A donor in a prolate valley

The masses along x, y and z are 1, 1 and 10. In effective atomic units H = ½p_x² + ½p_y² + 0.05p_z² − 1/r. Enclose E, the third level with L_z = m = 0 and even parity under z → −z, in the 3D continuum.

Bounds are rounded outwards (lower ones down, upper ones up). Gaps and percentages come from the printed numbers.

Lowering every inverse mass to 0.1 leaves a Coulomb level with n = 3, so E ≥ −1/(2·0.1·3²) ≥ −0.5556.

To prove E ≥ ε, show that H − ε has at most two negative eigenvalues. For a share t of the kinetic energy, write H − ε = [t(p² + λ²)/2 − 1/r] + W. The bracket is diagonal in the Sturmians, which are Coulomb functions with the common exponent λ and ⟨1/r⟩ = 1. Its entries are tλn − 1, with n = radial nodes + ℓ + 1, so only the first few are negative. W is a sum of squares ‖Xψ‖². Projecting each Xψ on a few Sturmians can only lower it, and leaves a finite matrix (Bazley–Fox).

Take t = 0.1, λ = 2.6 and ε = −0.3381, so that W = 0.45(p_x² + p_y²) + 0.0001. Drop the last term, which is positive. Let c₁ to c₁₂ be ψ's coefficients on (nℓ) = 1s, 2s, 3s, 3d, 4s, 4d, 5s, 5d, 5g, 6s, 6d, 6g. The bracket is nonnegative on all others, and on these it gives
  −0.74c₁² − 0.48c₂² − 0.22c₃² − 0.22c₄² + 0.04c₅² + 0.04c₆² + 0.3c₇² + 0.3c₈² + 0.3c₉² + 0.56c₁₀² + 0.56c₁₁² + 0.56c₁₂².
Projected on n ≤ 5, the term in p_x² + p_y² adds
  0.7577(c₁ + (31√2/68)c₂ − (3√3/34)c₃ + (21√6/68)c₄ − (4/17)c₅ + (7/17)c₆ − (5√5/34)c₇ + (5√14/68)c₈ − (5√6/68)c₁₀ + (√21/34)c₁₁)²
  + 1.067(c₂ + (25√6/93)c₃ − (5√3/93)c₄ − (8√2/31)c₅ + (14√2/31)c₆ − (5√10/31)c₇ + (5√7/31)c₈ − (5√3/31)c₁₀ + (√42/31)c₁₁)²
  + 1.258(c₃ − (√2/10)c₄ + (3√3/10)c₅ − (3√3/50)c₆ − (√15/5)c₇ + (√42/10)c₈ − (3√2/10)c₁₀ + (3√7/25)c₁₁)²
  + 1.170(c₄ + (2√6/15)c₆ − (√21/21)c₈ + (2√105/21)c₉ − (√14/35)c₁₁ + (√42/21)c₁₂)²
  + 1.170(c₅ − (1/5)c₆ − (√6/3)c₁₀ + (2√21/15)c₁₁)²
  + 1.123(c₆ − (√21/14)c₁₁ + (5√7/14)c₁₂)².
The sum has the diagonal 0.0177, 0.902, 1.52, 1.42, 1.73, 1.91, 1.41, 1.14, 1.41, 1.67, 1.32, 1.67. Eliminating c₁₂ down to c₁ gives the pivots 1.67, 1.23, 1.11, 1.34, 0.915, 0.594, 0.916, 0.610, 0.423, 0.013, −0.342, −0.718. With only two negative pivots, E ≥ −0.3381.

Now every square is projected on n ≤ N + 1 and ℓ ≤ max ℓ + 1. The upper bound is Rayleigh–Ritz's on n ≤ N, with its own λ, and both are checked in interval arithmetic.
N | max ℓ | functions | λ | t | lower | upper | gap/binding | seconds, given λ
3 | 2 | 4 | 2.6 | 0.099 | −0.35 | −0.102 | 1.5 | 0.07
5 | 4 | 9 | 2.6 | 0.081 | −0.28 | −0.133 | 0.87 | 0.08
7 | 6 | 16 | 2 | 0.099 | −0.215 | −0.151 | 0.38 | 0.08
10 | 9 | 30 | 2 | 0.089 | −0.180 | −0.1655 | 0.086 | 0.08
14 | 10 | 54 | 2.5 | 0.054 | −0.1709 | −0.16765 | 0.019 | 0.09
20 | 12 | 98 | 3 | 0.037 | −0.16892 | −0.16824 | 0.0040 | 0.1
28 | 15 | 168 | 3 | 0.037 | −0.16854 | −0.168366 | 0.0010 | 0.2
40 | 19 | 310 | 4 | 0.021 | −0.168431 | −0.1684025 | 1.7e-4 | 0.3
56 | 24 | 572 | 6 | 0.0093 | −0.1684113 | −0.1684055 | 3.4e-5 | 1
The binding energy obeys 0.1684055 ≤ −E ≤ 0.1684113, and relative gaps use its lower end. The earlier lower bounds fall short of the best upper one by 230% (heaviest mass) and 101% (the worked projection).

At N = 40 and ε = −0.168431, W = 0.4895(p_x² + p_y²) + 0.0395p_z² + 0.000431. Without the term in p_x² + p_y², the bound is −1.8; without p_z², the bound is −0.35.

Keeping only the lowest angular momenta, at N = 40 and the same λ, with t searched afresh:
max ℓ | its weight in ψ at N = 56 (uncertified) | lower | upper
0 | 0.3216 | −0.43 | −0.079
2 | 0.4729 | −0.29 | −0.125
4 | 0.1593 | −0.225 | −0.153
6 | 0.0363 | −0.183 | −0.1636
8 | 0.0077 | −0.1707 | −0.1669

The best Ritz function's moments (uncertified) are ⟨1/r⟩ ≈ 0.337, ⟨x² + y²⟩ ≈ 10.8, ⟨z²⟩ ≈ 8.03, ⟨p_x² + p_y²⟩ ≈ 0.179 and ⟨p_z²⟩ ≈ 1.58.

Other levels, bounded the same way:
sector | level | lower | upper | level − E ≥ | ≤
m = 0, odd in z | 1 | −0.39538 | −0.39535 | −0.22698 | −0.22693
m = 1, even in z | 1 | −0.17378 | −0.17377 | −0.00538 | −0.00535
m = 1, odd in z | 1 | −0.11735 | −0.11733 | 0.05105 | 0.05109
m = 0, even in z | 1 | −0.92240 | −0.92238 | −0.75400 | −0.75396

Varying the mass along z:
mass along z | binding at least | at most
3 | 0.09652 | 0.09654
7 | 0.14250 | 0.14252
10 | 0.16840 | 0.16842
14 | 0.19697 | 0.19700